Heat-bath dynamics of sequences of 5 letters with forbidden neighbours

Each site of an infinite chain holds one of a, b, c, d, e. There may be no string ce, dd, de, ec or ed. All allowed configurations have equal weight. At rate 1 each site is redrawn given all the others. Bound the generator's gap Δ in equilibrium.

All bounds are rounded outwards (lower ones down, upper ones up). The percentage width comes from the printed bounds, as does the percentage after “at least”, which is rounded down.

Minus the generator is H = Σhᵢ, with projectors hᵢ = 1 − (conditional average over site i). In each context, with a dot for that site, the odds of a:b:c:d:e are
1:1:1:1:1 in a·a a·b b·a b·b
1:1:1:1:0 in a·c b·c c·a c·b c·c
1:1:1:0:0 in a·d b·d c·d d·a d·b d·c d·d
1:1:0:0:1 in a·e b·e e·a e·b e·e
1:1:0:0:0 in c·e d·e e·c e·d
The moves connect all fillings of 2 or more sites, so only constants are invariant.

Path coupling gives Δ ≥ κ if a one-site difference between two copies always heals faster, by κ, than it spreads. The same update rule extends to forbidden configurations, so the copies may pass through those. The difference heals at rate 1, and spreads at the total variation by which it shifts a neighbour's law. When the site beyond is a, b, c, d, e, that is:
difference | either side | worst total
a/b | 0, 0, 0, 0, 0 | 0
a/c | 1/5, 1/5, 0, 0, 1/3 | 2/3
a/d | 2/5, 2/5, 1/4, 0, 1/3 | 4/5
a/e | 2/5, 2/5, 1/2, 1/3, 0 | 1
b/c | 1/5, 1/5, 0, 0, 1/3 | 2/3
b/d | 2/5, 2/5, 1/4, 0, 1/3 | 4/5
b/e | 2/5, 2/5, 1/2, 1/3, 0 | 1
c/d | 1/4, 1/4, 1/4, 0, 0 | 1/2
c/e | 1/2, 1/2, 1/2, 1/3, 1/3 | 1
d/e | 1/3, 1/3, 1/3, 1/3, 1/3 | 2/3
So κ = 1 − 1 = 0, which fails.

On 2 free sites (in parentheses) between fixed ones, the slowest blocks of H are
a(20 fillings, from aa)a (and 3 more with this spectrum): eigenvalues 0, 0.626, 0.712, 0.897, 1 (×2), …
a(17 fillings, from aa)c (and 3 more with this spectrum): eigenvalues 0, 0.655, 0.813, 1 (×3), 1.19, …
a(14 fillings, from aa)d (and 3 more with this spectrum): eigenvalues 0, (15 − √15)/15, 1 (×4), (15 + √15)/15, 2 (×7)
a(13 fillings, from aa)e (and 3 more with this spectrum): eigenvalues 0, (15 − √30)/15, 1 (×4), (15 + √30)/15, 2 (×6)
c(10 fillings, from aa)e (and 1 more with this spectrum): characteristic polynomial x(x − 1)³(x − 2)⁴(6x² − 12x + 5), eigenvalues 0, (6 − √6)/6, 1 (×3), (6 + √6)/6, 2 (×4)
d(aa,ab,ae,ba,bb,be,ca,cb)e (and 1 more with this spectrum): [[8,−2,−2,−2,0,0,−2,0], [−2,8,−2,0,−2,0,0,−2], [−2,−2,7,0,0,−3,0,0], [−2,0,0,8,−2,−2,−2,0], [0,−2,0,−2,8,−2,0,−2], [0,0,−3,−2,−2,7,0,0], [−2,0,0,−2,0,0,7,−3], [0,−2,0,0,−2,0,−3,7]]/6, eigenvalues 0, 2/3, 1 (×2), 4/3, 2 (×3)

The transfer matrix on a, b, c, d, e is [[1,1,1,1,1], [1,1,1,1,1], [1,1,1,1,0], [1,1,1,0,0], [1,1,0,0,1]]. From (x + 1)x(x³ − 5x² + 3x + 2) = 0 its top eigenvalue is 4.164, with eigenvector (1, 1, 0.8482, 0.6840, 0.6321). Unrounded, these give P(a) = 0.279, P(b) = 0.279, P(c) = 0.201, P(d) = 0.130, P(e) = 0.111.

Upper bounds. A test function Σₓe^(ikx)uₓ gives Δ ≤ f/S, its Dirichlet form over its variance, per site. Below, [w] is 1 where the string w occurs and 0 elsewhere. For u = [e] at k = 0, f sums probability × rate × |change|² over one direction of each move that contributes: a(e→a)a 0.01608 × 1/5 × 1; a(e→a)b 0.01608 × 1/5 × 1; a(e→a)e 0.01016 × 1/3 × 1; a(e→b)a 0.01608 × 1/5 × 1; a(e→b)b 0.01608 × 1/5 × 1; a(e→b)e 0.01016 × 1/3 × 1; a(e→c)a 0.01608 × 1/5 × 1; a(e→c)b 0.01608 × 1/5 × 1; a(e→d)a 0.01608 × 1/5 × 1; a(e→d)b 0.01608 × 1/5 × 1; b(e→a)a 0.01608 × 1/5 × 1; b(e→a)b 0.01608 × 1/5 × 1; b(e→a)e 0.01016 × 1/3 × 1; b(e→b)a 0.01608 × 1/5 × 1; b(e→b)b 0.01608 × 1/5 × 1; b(e→b)e 0.01016 × 1/3 × 1; b(e→c)a 0.01608 × 1/5 × 1; b(e→c)b 0.01608 × 1/5 × 1; b(e→d)a 0.01608 × 1/5 × 1; b(e→d)b 0.01608 × 1/5 × 1; e(e→a) 0.02675 × 1/3 × 1; e(e→b) 0.02675 × 1/3 × 1. S is the Fourier sum of the covariances at all distances, and both come from unrounded values. The best few distinct bounds from each length of string, with k the best multiple of π/2 or π/3 for each u:
u | mean | covariance at distance 0, 1, … | k | S | f | Δ ≤
[d] | 0.130 | 0.113, −0.0170, 0.00555 | π | 0.1608 | 0.1010 | 0.629
[e] | 0.111 | 0.0990, 0.0143, 0.00686 | 0 | 0.146 | 0.0828 | 0.568
[c] − [e] | 0.0892 | 0.304, 0.0670, 0.0231 | 0 | 0.5020 | 0.2564 | 0.511
[d] − [e] | 0.0190 | 0.241, 0.0264, 0.0137 | 0 | 0.3307 | 0.2096 | 0.634
[ad] | 0.0458 | 0.0437, −0.00210, 0.000544 | π | 0.04947 | 0.06532 | 1.33
[ee] | 0.0267 | 0.0260, 0.00571, 0.000827 | 0 | 0.04015 | 0.04423 | 1.11
Optimizing u on 2, 3, 4 sites (15, 64, 265 parameters, 0.4 s) gives Δ ≤ 0.445, 0.436, 0.436 at k = 0.

Lower bounds. Let εₘ be the least nonzero level of m consecutive terms with the worst fixed boundary. Terms more than 1 apart commute, so their products are ≥ 0, and ‖h‖ ≤ 1. Squaring the block and adding its translates, as Knabe did, then gives Δ ≥ (mεₘ − 1)/(m − 1). Gosset and Mozgunov's weights j(m + 1 − j) on the terms give (25/18)(ε₃ − 3/10) at m = 3. More flexibly, a semidefinite program makes Σᵢⱼhᵢhⱼ/(m − |i − j|) − γΣhᵢ/m + Y⊗1 − 1⊗Y ≥ 0 on the block, where Y acts on the excited states of m − 1 terms, within each class of strings that they connect. Over all translates Y cancels and only distant products are missing, so H² ≥ γH and Δ ≥ γ.
m | largest matrix | εₘ ≥ | that boundary | Knabe | Gosset–Mozgunov | unknowns in Y | γ | seconds
2 | 20 | 0.5917 | c…e | 0.1834 | 0.1834 | 110 | 0.252 | 0.2
3 | 84 | 0.5431 | a…a | 0.314 | 0.337 | 2435 | 0.421 | 8

What mattered at m = 2. Each version of that inequality is limited by a worst block state (uncertified), whose products at distance 0, 1, … add up to about the best γ, in units of its energy.
version | % of its energy in the leading contexts | products by distance | γ
Y = 0 | a·c: 12.5, a·e: 12.5, b·c: 12.5, b·e: 12.5, the rest: 50.0 | 1.000, −0.817 | 0.1835
full | a·a: 14, a·b: 14, b·a: 14, b·b: 14, the rest: 44 | 1.000, −0.748 | 0.252

So 0.421 ≤ Δ ≤ 0.436, a width of 3.4% of the upper bound. The level ε₃ exceeds Δ by at least 24%.